Inner projections for two particles on a 4-sphere, with van der Waals repulsion

Two spin-½ fermions on the surface of a 4-sphere in ℝ⁵ have H = −½(∇₁² + ∇₂²) + V, with V = 50/r⁶ along the chord r, for unit radius. E is the lowest level of symmetry ¹S, whose states are functions of r alone.

Bounds are rounded outwards (lower ones down, upper ones up). Gaps come from the printed numbers.

Write the state as f(r) times the free state with orbital momenta 0 and 0. On f, H = K + V, and means ⟨…⟩ have the weight r³(4 − r²) on [0, 2]. Here Krᵏ = ¼k(k + 6) rᵏ − k(k + 2) rᵏ⁻², so Kr = −3/r + (7/4)r and Kr² = −8 + 4r². Its levels are 0, 4, 10, 18, … ⟨Krᵏ⟩ = 0 and ⟨r⟩ = 48/35 give ⟨r⁻¹⟩ = 4/5, ⟨r²⟩ = 2, ⟨r³⟩ = 64/21, ⟨r⁴⟩ = 24/5, ⟨r⁵⟩ = 256/33, ⟨r⁶⟩ = 64/5, ⟨r⁷⟩ = 3072/143, ⟨r⁸⟩ = 256/7, ⟨r⁹⟩ = 4096/65 and ⟨r¹⁰⟩ = 768/7.

Schwarz's inequality gives V ≥ |g⟩⟨g|/⟨g²/V⟩ for any g. Choosing g = (K − ε)f makes this weaker repulsion solvable: it lifts as many of K's levels above ε as the quadratic form G = ⟨fg⟩ + ⟨g²/V⟩ has negative directions. Try f = 1, with Kf = 0 and 1/V = r⁶/50:
⟨r⁶f²⟩ = ⟨r⁶⟩ = 64/5.
So G = (32/125)ε² − ε, negative from 0 to 3.906. Hence E ≥ 3.906.

At ε = 4.143, two levels must be lifted:
f = 1 − 0.52r − 0.051r²
g = 1.56/r − 3.735 + 1.24436r + 0.007293r²
⟨fg⟩ ≈ −0.1425
⟨g²/V⟩ ≈ 0.1225;
f = 1 − 3r + 2r²
g = 9/r − 20.143 + 7.179r − 0.286r²
⟨fg⟩ ≈ ⟨9/r − 47.143 + 85.608r − 62.109r² + 15.216r³ − 0.572r⁴⟩ ≈ −3.12877
⟨g²/V⟩ ≈ ⟨1.62r⁴ − 7.25148r⁵ + 10.699249r⁶ − 5.8872239r⁷ + 1.2611967r⁸ − 0.08212776r⁹ + 0.00163592r¹⁰⟩ ≈ 3.12803.
G ≈ [[−0.0200, 0.000317], [0.000317, −0.00074]] is negative definite, so E ≥ 4.143. Bazley's projection on 1, 2, 4, 8 and 16 of K's eigenfunctions gives 3.906, 3.950, 4.1778, 4.181393 and 4.18143908.

Building f from the first n of 1, r, r², …, with Rayleigh–Ritz in r², r³, r⁴, …, encloses E. Gaps are relative to V's shift of this level, about 4.18.
n | lower | upper | gap | time
2 | 3.99 | 4.42 | 10% | 10 ms
3 | 4.143 | 4.223 | 1.9% | 10 ms
4 | 4.163 | 4.197 | 0.81% | 20 ms
6 | 4.1797 | 4.1827 | 0.072% | 30 ms
8 | 4.18128 | 4.18155 | 0.0065% | 30 ms
12 | 4.1814376 | 4.1814427 | 0.00012% | 70 ms
16 | 4.18143909 | 4.18143934 | 6.0×10⁻⁶% | 0.12 s
24 | 4.18143920779 | 4.18143920811 | 7.7×10⁻⁹% | 0.25 s
So 4.18143920779 ≤ E ≤ 4.18143920811.